Local energies of the spin-1 XXZ comb with single-ion anisotropy

Each cell n ∈ ℤ has spins aₙ and bₙ of length 1 (ħ = 1), and

H = Σₙ [aˣₙaˣₙ₊₁ + aʸₙaʸₙ₊₁ + 3 aᶻₙaᶻₙ₊₁ + 0.5 (aˣₙbˣₙ + aʸₙbʸₙ) + 1.5 aᶻₙbᶻₙ − 0.5 [(aᶻₙ)² + (bᶻₙ)²]].

Bound the ground-state energy per cell, e, by Barta's inequality with Jastrow functions.

Bounds are rounded outwards (lower ones down, upper ones and ⟨H⟩ up). Gaps come from the printed bounds.

Turning a₁, b₂, a₃, b₄, … by π about z leaves no positive off-diagonal element. The ground state is then nonnegative, so for any ψ > 0, e is an average of the local energy Hψ/ψ per cell over configurations, and at least its minimum. For spins of length s and z component m, put ψ = φ Π √binomial(2s, s + m). A step from m to m ± 1 then contributes s ∓ m in place of a square root. A pattern lists the sites in the order a₁, b₁, a₂, … and repeats. In patterns, +, 0 and − are m = 1, 0 and −1.

For φ = 1 the local energy is 3.5 on ++, 2 on +0, −0.5 on +−, −2 on 0+, −6.5 on ++−+, −7.25 on +0−+ and −8.5 on +−−+, and a search of all patterns finds nothing lower than −8.5.

For φ = Πₙ u^((aᶻₙ)² + (bᶻₙ)²), lowering aᶻₙ and raising aᶻₙ₊₁ multiplies φ by u^(−2aᶻₙ + 2aᶻₙ₊₁ + 2); lowering aᶻₙ and raising bᶻₙ, by u^(−2aᶻₙ + 2bᶻₙ + 2) (with the values before the move).

pattern | local energy | at u = 2
++ | 3.5 | 3.5000
+0 | 2 | 2.0000
+− | 0.5 − u⁻² | 0.2500
0+ | −1 − u² | −5.0000
00 | −1.5u² | −6.0000
+−−+ | −5.5 − 3u⁻² | −6.2500
0+00 | −0.5 − 1.25u² | −5.5000

Each piece of the local energy depends on at most three consecutive spins, so a configuration is a path through overlapping words, and the lowest is a cycle. The table shows a few, including the lowest from a search of them all, the pattern +−−+, so e ≥ −6.25.

For φ = Πₙ u^((aᶻₙ)²) v^(aᶻₙbᶻₙ) w^((bᶻₙ)²) t^(bᶻₙaᶻₙ₊₁), lowering aᶻₙ and raising aᶻₙ₊₁ multiplies φ by u^(−2aᶻₙ + 2aᶻₙ₊₁ + 2) v^(−bᶻₙ + bᶻₙ₊₁) t^(−bᶻₙ₋₁ + bᶻₙ); lowering aᶻₙ and raising bᶻₙ, by u^(−2aᶻₙ + 1) v^(aᶻₙ − bᶻₙ − 1) w^(2bᶻₙ + 1) t^(−bᶻₙ₋₁ + aᶻₙ₊₁).

pattern | local energy | at u = 25/16, v = 22/21, w = 22/5, t = 25/12
++ | 3.5 | 3.5000
+0 | 2.5 − 0.5u⁻¹wt | −0.4333
+− | 0.5 − u⁻¹vw⁻¹t² | −0.1614
0+ | −0.5 − 0.5uw⁻¹t − u² | −3.3113
00 | −0.5uv⁻¹w − u² | −5.7227
++−− | −2.5 − 2u⁻²v⁻²t² | −5.7397
+−−+ | −5.5 − 2u⁻²v²t⁻² − u⁻¹vw⁻¹t⁻² | −5.7423
0+0− | −0.5 − 0.5(uw⁻¹t⁻¹ + u²v⁻²t² + u²v²t⁻²) | −5.7214

With words of five spins, the search finds no cycle below the pattern +−−+, so e ≥ −5.7423.

A matrix-product state of bond dimension 32 gives e ≤ −5.60712. Each row below optimizes one factor for every product of z components of its type and of even degree. Distances count places in the order above. The factors printed above were simplified, so a row of the same type can do better. A gap is the distance to −5.60712 as a fraction of that bound's depth below the infinite-temperature energy of −2/3.

products | factors | e ≥ | gap | some lowest patterns | ⟨H⟩ in ψ | time
one site | 2 | −6.224 | 12% | 00, +−−+ | −1.744 | 0.01 s
pairs, distance ≤ 1 | 4 | −5.742 | 2.7% | 00, ++−−, +−−+ | −1.064 | 0.04 s
pairs, distance ≤ 2 | 6 | −5.6107 | 0.072% | +−−+, 0+0−, 00−+ | −5.008 | 0.1 s
pairs, distance ≤ 3 | 8 | −5.6099 | 0.056% | +−−+, 0+0−, +++−−+−− | −5.178 | 0.4 s
degree ≤ 4, distance ≤ 1 | 6 | −5.739 | 2.7% | 00, ++−−, +−00 | −0.887 | 0.05 s
degree ≤ 4, distance ≤ 2 | 16 | −5.6087 | 0.032% | 00, −+, +−00 | −5.164 | 0.9 s

So local energies and that state give −5.6087 ≤ e ≤ −5.60712. The lower bound comes from the optimized factors of the row “degree ≤ 4, distance ≤ 2”, by a separate certificate that is not printed. For comparison, locally translation-invariant density matrices on six spins give e ≥ −5.60785 (2 s), a gap of 0.00073, which is 2.2 times narrower than the 0.00158 of local energies. Altogether, with those density matrices, −5.60785 ≤ e ≤ −5.60712.